Band bottom of a centred rectangular array of dots and antidots with plane group c2mm

A particle in the infinite continuum has H = −∇²/(4π²) + V. The cell is spanned by perpendicular vectors of lengths 1 and 1.5, with the extra translation (1/2, 1/2). With centres in fractional coordinates, V = 12 in discs of radius 0.1 centred at (0, 0.2) and (0, 0.8); V = −12 in a disc of radius 0.14 centred at (0, 1/2); and V = 0 elsewhere. Bound its least energy E₀.

Bounds are rounded outwards (lower ones down, upper ones up), and each term in a sum's upper bound is rounded up. Percentage widths come from the printed numbers.

The discs fill f = 4×π×0.1²/1.5 ≈ 0.083776 and 2×π×0.14²/1.5 ≈ 0.08210 of the cell. So ⟨V⟩ ≈ 0.0201, its variance is σ² ≈ 23.89, and −12 ≤ E₀ ≤ 0.03. Wave vectors are listed in the reciprocal basis, so exp(2πi G·r) is periodic for integers G = (h, j) with h + j even, and |G|² = h² + (4/9)j². The ground state is periodic, and every wave but the constant has kinetic energy t = |G|² ≥ 13/9. Temple's bound fails, since 13/9 − 12 doesn't exceed ⟨V⟩. Capping all those t at 13/9 lowers H to 13/9 + V minus 13/9 times the projector on the constant. So E is a lower bound if 13/9 + V − E is positive, with harmonic mean at least 13/9. At E = −10.69 that mean is 1/(0.083776/(13/9 + 22.69) + 0.0821/(13/9 − 1.31) + 0.834124/(13/9 + 10.69)) ≈ 1.464.

The Fourier coefficients are V(G) = Σ V f F S, where F = 2J₁(x)/x at x = 2π|G| × radius, and S is the mean of exp(−2πi G·r) over the centres. Let w sum |V(G)|² over a set of equivalent G, so that by Parseval the w total σ². Off the constant, H ≥ t − 12, so by the Schur complement any E below −95/9 with Σ w/(t − 12 − E) ≤ ⟨V⟩ − E is a lower bound. Try E = −11.47, with F and w calculated from unrounded values:

G | count | t | x | F | S | w | w/(t − 0.53) ≤
(1, 1) | 4 | 13/9 | 0.76, 1.06 | 0.930, 0.867 | 0.309, −1 | 5.2245 | 5.714
(0, 2) | 2 | 16/9 | 0.84, 1.17 | 0.915, 0.838 | −0.809, 1 | 4.925 | 3.948
(2, 0) | 2 | 4 | 1.26, 1.76 | 0.815, 0.660 | 1, 1 | 0.0574 | 0.017
(1, 3) | 4 | 5 | 1.40, 1.97 | 0.773, 0.588 | −0.809, −1 | 0.00954 | 0.003
(2, 2) | 4 | 52/9 | 1.51, 2.11 | 0.741, 0.536 | −0.809, 1 | 5.113 | 0.975
(0, 4) | 2 | 64/9 | 1.68, 2.35 | 0.688, 0.453 | 0.309, 1 | 0.108 | 0.017
(3, 1) | 4 | 85/9 | 1.93, 2.70 | 0.601, 0.326 | 0.309, −1 | 1.03 | 0.116
(2, 4) | 4 | 100/9 | 2.09, 2.93 | 0.543, 0.248 | 0.309, 1 | 0.0230 | 0.003

The remaining 7.3996, or 31% of σ², has t ≥ 109/9 and adds at most 0.639. The total, 11.432, is under ⟨V⟩ − E ≥ 11.490, so E₀ ≥ −11.47, which is worse than −10.69.

Now keep all waves below t = Λ, and write [g] for a function's matrix in them. Schur's bound subtracts ([V²] − [V]²)/(Λ − 12 − E) from [V]. Capping the kinetic energy at Λ replaces [V] by [1/(Λ + V − E)]⁻¹ − Λ + E, since a positive g is at least [1/g]⁻¹. Either way, E is a lower bound if t plus that matrix has no eigenvalue below E.

waves | Λ | Ritz (upper) | Schur | capped | width/(⟨V⟩ − E₀) | time
1 | 13/9 | 0.03 | −12.47 | −10.69 | 135% | 6 ms
7 | 4 | −4.08 | −12.74 | −9.40 | 67% | 7 ms
23 | 100/9 | −7.22 | −9.40 | −8.29 | 13% | 8 ms
69 | 277/9 | −7.84 | −8.05 | −8.01 | 2.1% | 18 ms
201 | 85 | −7.896 | −7.934 | −7.931 | 0.44% | 88 ms
597 | 256 | −7.9067 | −7.9133 | −7.9131 | 0.081% | 0.8 s

So −7.9131 ≤ E₀ ≤ −7.9067. From 69 waves on, the width falls about as Λ^−1.5. The Ritz state has kinetic energy 2.9, and 0.00027% and 90% of its weight in the two sets of discs, which fill 8.4% and 8.2%.

Second-order perturbation theory has Σw/t ≈ 3.617 + 2.770 + 0.014 + 0.002 + 0.885 + 0.015 + 0.109 + 0.002, plus at most 0.611. Its energy, in [−8.01, −7.39], isn't placed on either side of E₀ by these bounds.

At other strengths:

V scaled by | ⟨V⟩ | capped, one wave | E₀ from 201 waves
−1 | −0.02 | −10.70 | [−5.697, −5.635]
0.25 | 0.01 | −1.76 | [−0.740, −0.736]
1 | 0.02 | −10.69 | [−7.931, −7.896]
4 | 0.08 | −46.68 | [−42.63, −42.44]